IMS localization for one electron and a row of nuclei

(a) One electron has H = −∇² − Σ2Zᵢ/rᵢ in Rydberg units, with fixed charges Z = (3, 1, 1) on a line at x = (0, 9/2, 15/2). Enclose its lowest energy E₀, without the nuclei's repulsion.
(b) As in (a), with x = (0, 9, 15).
(c) As in (a), with x = (0, 15, 25).

Bounds are rounded outwards (lower ones down, upper ones up), and each ramp's cost is rounded up. Percentage gaps come from the rounded numbers as printed.

(a) Sharing the kinetic energy in proportion to the charges gives the united atom's energy. The united atom gives E₀ ≥ −(3 + 1 + 1)² = −25. To use the distances, write H = ΣJHJ − Σ|∇J|² for cut-offs J on overlapping slabs, with ΣJ² = 1. A cosine ramp of width w costs π²/(4w²) < 5/(2w²), and a slab pays for its narrower ramp. With the kinetic energy a slab's own nucleus gives at least −Z², and each other one at least −2Z over its distance from the slab.

With the ramps on [1, 3] and [5, 6], the slabs give
  around x = 0: −9 − 4/3 − 4/9 − 5/8 = −821/72 > −11.41
  around x = 9/2: −1 − 6 − 4/3 − 5/2 = −65/6 > −10.84
  around x = 15/2: −1 − 6/5 − 4 − 5/2 = −87/10 = −8.7
and E₀ is at least the least of these.

The 1s state of charge Z has ⟨1/r⟩ = 1/R − (1/R + Z)e^(−2ZR) about a point at distance R. The 1s state at x = 0 gives E₀ ≤ −9 − 4/9 + 58e^(−27)/9 − 4/15 + 94e^(−45)/15 < −9.71.

So −11.41 ≤ E₀ ≤ −9.71, a gap of 18% of the upper bound's size.

(b) The united atom gives E₀ ≥ −(3 + 1 + 1)² = −25.

With the ramps on [1, 5] and [10, 13], the slabs give
  around x = 0: −9 − 1/2 − 1/5 − 5/32 = −1577/160 > −9.86
  around x = 9: −1 − 6 − 1 − 5/18 = −149/18 > −8.28
  around x = 15: −1 − 3/5 − 2 − 5/18 = −349/90 > −3.88
and E₀ is at least the least of these.

The 1s state at x = 0 gives E₀ ≤ −9 − 2/9 + 56e^(−54)/9 − 2/15 + 92e^(−90)/15 < −9.35.

So −9.86 ≤ E₀ ≤ −9.35, a gap of 5.5% of the upper bound's size.

(c) The united atom gives E₀ ≥ −(3 + 1 + 1)² = −25.

With the ramps on [1, 6] and [17, 23], the slabs give
  around x = 0: −9 − 2/9 − 2/19 − 1/10 = −16121/1710 > −9.428
  around x = 15: −1 − 6 − 1 − 1/10 = −81/10 = −8.1
  around x = 25: −1 − 6/17 − 1 − 5/72 = −2965/1224 > −2.423
and E₀ is at least the least of these.

The 1s state at x = 0 gives E₀ ≤ −9 − 2/15 + 92e^(−90)/15 − 2/25 + 152e^(−150)/25 < −9.213.

So −9.428 ≤ E₀ ≤ −9.213, a gap of 2.3% of the upper bound's size.